Entropy of the four-colouring problem on a two-dimensional net with coordination 5 and 6

The infinite net has sites A, B, C and D in each cell (x,y). The bonds are A–C, A–D, A–D(−1,0), A–D(0,−1), A–D(−1,−1), B–C, B–C(1,0), B–C(0,−1), B–C(1,−1), B–D, C–D and their translates, where a bare letter means cell 0. Each site has one of the colours a, b, c, d, and δᵢⱼ is 1 for equal colours and 0 otherwise. The Boltzmann weight has a factor (1 − δᵢⱼ) for each bond. Z sums these weights on a box of N sites with free boundaries. Bound p = lim (ln Z)/N, the entropy per site.

Bounds are rounded outwards (lower ones down, upper ones up), and the gaps between them come from the printed numbers.

Give the states a, b, c, d independent probabilities (1/2, 0, 1/2, 0) on A and B; (0, 1, 0, 0) on C; (0, 0, 0, 1) on D, which breaks no exclusion. No state has an entropy above p, so p ≥ 0.3465.

Order the sites by y, then x, then letter, and write the weight as a product of one factor W per site, which depends on that site and on a few earlier ones, its shield. Summing over the last site turns its W into a number R(shield), and so on backwards, so each site multiplies Z by between min R and max R. Moving a positive factor from some sites in one W to their translates in another leaves p unchanged, and can make R more even. Each site is numbered 0, and its shield 1, 2, … is the first k of its list, but always includes those before the semicolon, with which it interacts.
A: D(−1,0), D(0,−1), D(−1,−1); B(−1,0), C(1,−1), C(0,−1), D(1,−1), C(−1,0)
B: C(1,−1), C(0,−1); A, B(−1,0), D(1,−1), D(0,−1), D(−1,0), C(2,−1)
C: B, A, B(−1,0); C(−1,0), D(−1,0), D(1,−1), D(0,−1), D(−2,0)
D: C, B, A; D(−1,0), D(1,−1), D(0,−1), C(2,−1), C(1,−1)
Shield states are listed up to permuting the colours. States that break an exclusion within the shield cannot occur, and are left out.

With nothing moved, only the sites that interact with site 0 matter.
A: W = (1 − δ₀₁)(1 − δ₀₂)(1 − δ₀₃), so R(aaa) = 3, R(aab) = R(aba) = R(abb) = 2, R(abc) = 1.
B: W = (1 − δ₀₁)(1 − δ₀₂), so R(aa) = 3, R(ab) = 2.
C: W = (1 − δ₀₁)(1 − δ₀₂)(1 − δ₀₃), so R(aaa) = 3, R(aab) = R(aba) = R(abb) = 2, R(abc) = 1.
D: With the exclusion already obeyed on 1–2 and 1–3, W = (1 − δ₀₁)(1 − δ₀₂)(1 − δ₀₃), so R(abb) = 2, R(abc) = 1.
Hence 1 × 2 × 1 × 1 ≤ e^(4p) ≤ 3 × 3 × 3 × 2, and 0.173 ≤ p ≤ 0.998.

At k = 3, move factors from 2,3 of D to 0,3 of B.
A: W = (1 − δ₀₁)(1 − δ₀₂)(1 − δ₀₃), so R(aaa) = 3, R(aab) = R(aba) = R(abb) = 2, R(abc) = 1.
B: W = (1 − δ₀₁)(1 − δ₀₂) · 2^δ₀₃, so R(aaa) = R(abc) = 3, R(aab) = 2 + 2 = 4, R(aba) = R(abb) = 2.
C: W = (1 − δ₀₁)(1 − δ₀₂)(1 − δ₀₃), so R(aaa) = 3, R(aab) = R(aba) = R(abb) = 2, R(abc) = 1.
D: With the exclusion already obeyed on 1–2 and 1–3, W = (1 − δ₀₁)(1 − δ₀₂)(1 − δ₀₃) · (1/2)^δ₂₃, and R = 2×1/2 = 1 always.
Hence 1 × 2 × 1 × 1 ≤ e^(4p) ≤ 3 × 4 × 3 × 1, and 0.173 ≤ p ≤ 0.896.

Next, arbitrary moved factors are optimized for each side separately, the lower one by a local search. The upper bound is then the Markov entropy decomposition, which replaces the entropy per site by that of a site given its shield. Gaps are relative to Δ ≈ 0.554, the midpoint of the best bounds.
k | shield states | p ≥ | p ≤ | gap/Δ | time
2 | 14 | 0.173 | 0.998 | 149% | 0.2 s
3 | 17 | 0.173 | 0.851 | 122% | 0.2 s
4 | 35 | 0.347 | 0.751 | 73% | 0.4 s
5 | 93 | 0.348 | 0.719 | 67% | 0.7 s
6 | 232 | 0.440 | 0.672 | 42% | 4 s
7 | 700 | 0.463 | 0.658 | 35% | 0.6 s
8 | 1,975 | 0.467 | 0.640 | 31% | 2 s

The table's lower bounds first beat the product state's at k = 4. The Bethe approximation, 0.5977, is not excluded by the bounds. At k = 6, the upper bound is 0.998 with nothing moved, no better with one-site factors, 0.701 with pairs, 0.683 with triples and 0.672 with four-site factors, as with all factors.